Rydberg blockade on a 17-site patch of the triangular lattice, at detuning Δ = 0.5

17 atoms sit on a triangular grid of spacing 1:
   1   2   3
 4   5   6   7
   8   9  10
11  12  13  14
  15  16  17
A radius of 1.3 blockades 36 pairs. No such pair may be doubly excited. In units of half the Rabi frequency, H = −Σ σˣᵢ − Δk on the allowed configurations, where k counts excited atoms and Δ = 0.5. Bound the lowest energy E₀.

Bounds, including those on Hψ/ψ, ⟨k⟩ and the cliques' levels, are rounded outwards (lower ones down, upper ones up). Widths come from the printed bounds.

Keeping the blockade only inside the cliques {1,2,5}, {3,7}, {4,8}, {6,9,10}, {11,12,15}, {13,16,17}, {14} enlarges the space, which can only lower the energy. Each clique is then a superatom whose drive grows as √size, with lowest level −(0.5 + √(0.25 + 4×3))/2 = −2, −(0.5 + √(0.25 + 4×2))/2 > −1.687 and −(0.5 + √(0.25 + 4×1))/2 > −1.281, so E₀ ≥ −4×2 − 2×1.687 − 1.281 = −12.655.

Off-diagonal elements are ≤ 0, so E₀ ≥ min Hψ/ψ for any ψ > 0 (Barta). The N(k) configurations with k excitations leave at most F(k) atoms free to be excited. Take ψ = 0.75ᵏ. Then Hψ/ψ (last column) is lowest for an excited set that leaves the most free:
k | N | such a set | its free atoms | F | −k/0.75 − 0.5k − 0.75F ≥
0 | 1 | {} | {1…17} | 17 | −12.75
1 | 17 | {1} | {3,6…17} | 13 | −11.59
2 | 100 | {1,3} | {8…17} | 10 | −11.17
3 | 251 | {2,4,7} | {9,11…17} | 8 | −11.5
4 | 267 | {2,4,7,9} | {11,14,15,16,17} | 5 | −11.09
5 | 104 | {2,4,7,9,11} | {14,16,17} | 3 | −11.42
6 | 14 | {2,4,7,9,11,14} | {16} | 1 | −11.75
7 | 1 | {2,4,7,9,11,14,16} | {} | 0 | −12.84
So this ψ gives E₀ ≥ −12.84. From above, ψ = 0.65ᵏ weights the rows by N×0.4225ᵏ ≈ 1, 7.18, 17.9, 18.9, 8.51, 1.40, 0.0796, 0.00240. The unrounded weights give ⟨k⟩ ≥ 2.5694, so E₀ ≤ −(0.5 + 2/0.65)⟨k⟩ ≤ −9.19.

Now let ψ be any function of k. Barta gives E₀ ≥ −11.35 if every ratio r(k) = ψ(k+1)/ψ(k) has F(k)r(k) ≤ 11.35 − 0.5k − k/r(k−1). Rounding each down:
  r(0) = 11.35/17 → 0.667
  r(1) = (11.35 − 0.5 − 1/0.667)/13 → 0.719
  r(2) = (11.35 − 1 − 2/0.719)/10 → 0.756
  r(3) = (11.35 − 1.5 − 3/0.756)/8 → 0.735
  r(4) = (11.35 − 2 − 4/0.735)/5 → 0.781
  r(5) = (11.35 − 2.5 − 5/0.781)/3 → 0.815
  r(6) = (11.35 − 3 − 6/0.815)/1 → 0.988
and finally 11.35 − 3.5 − 7/0.988 ≈ 0.76 ≥ 0. This is a tridiagonal eigenproblem with squared off-diagonals (k+1)F(k) = 17, 26, 30, 32, 25, 18, 7. Rayleigh's upper bound replaces F(k) by its mean (k+1)N(k+1)/N(k), giving 17, 2²×100/17 ≈ 23.5, 3²×251/100 ≈ 22.6, 4²×267/251 ≈ 17.0, 5²×104/267 ≈ 9.74, 6²×14/104 ≈ 4.85, 7²×1/14 ≈ 3.50.

Or each excited atom brings its own factor:
atoms | neighbours | factor | true occupation ≈
1, 3, 15, 17 | 1: {2,4,5} | 0.69 | 0.12
4, 7, 11, 14 | 4: {1,5,8} | 0.85 | 0.39
2, 16 | 2: {1,3,5,6} | 0.85 | 0.33
8, 10 | 8: {4,5,9,11,12} | 0.69 | 0.05
5, 6, 12, 13 | 5: {1,2,4,6,8,9} | 0.41 | 0.02
9 | 9: {5,6,8,10,12,13} | 0.85 | 0.38
Of the 755 configurations, none is worse than the first of these three:
  {2,4,7,9,11,14,16} excited, none free: −3.5 − 7/0.85 ≥ −11.736
  none excited, all free: −6×0.69 − 7×0.85 − 4×0.41 ≥ −11.730
  {1,6,8,13,15} excited, none free: −2.5 − 3/0.69 − 2/0.41 ≥ −11.726
So E₀ ≥ −11.736, against −12.84 with one factor.

Barta's and Rayleigh's bounds, each optimized separately, with parameters counted after symmetry and widths relative to the 6.124 that driving provably gains below −3.5:
  ψ(k), from the two tridiagonal eigenvalues (7 parameters): [−11.3412, −9.2354], 34%
  a factor per excited atom (6 parameters): [−11.7266, −9.5513], 36%
  × a function of k (12 parameters): [−10.8205, −9.5714], 20%
  × a factor per free atom (18 parameters): [−9.8685, −9.6146], 4.1%
  × pair factors at distance 2 in the blockade graph (30 parameters, 0.1 s): [−9.7713, −9.6192], 2.5%
  eigenvector (all 755 configurations): [−9.6241, −9.6240]

Eigenvectors also give E₀ ≥ −8.8826 at Δ = 0.25 and −10.5148 at 0.75. By concavity in Δ, the ground state's ⟨k⟩ lies between 4(9.624 − 8.8826) = 2.9656 and 4(10.5148 − 9.624) = 3.5632.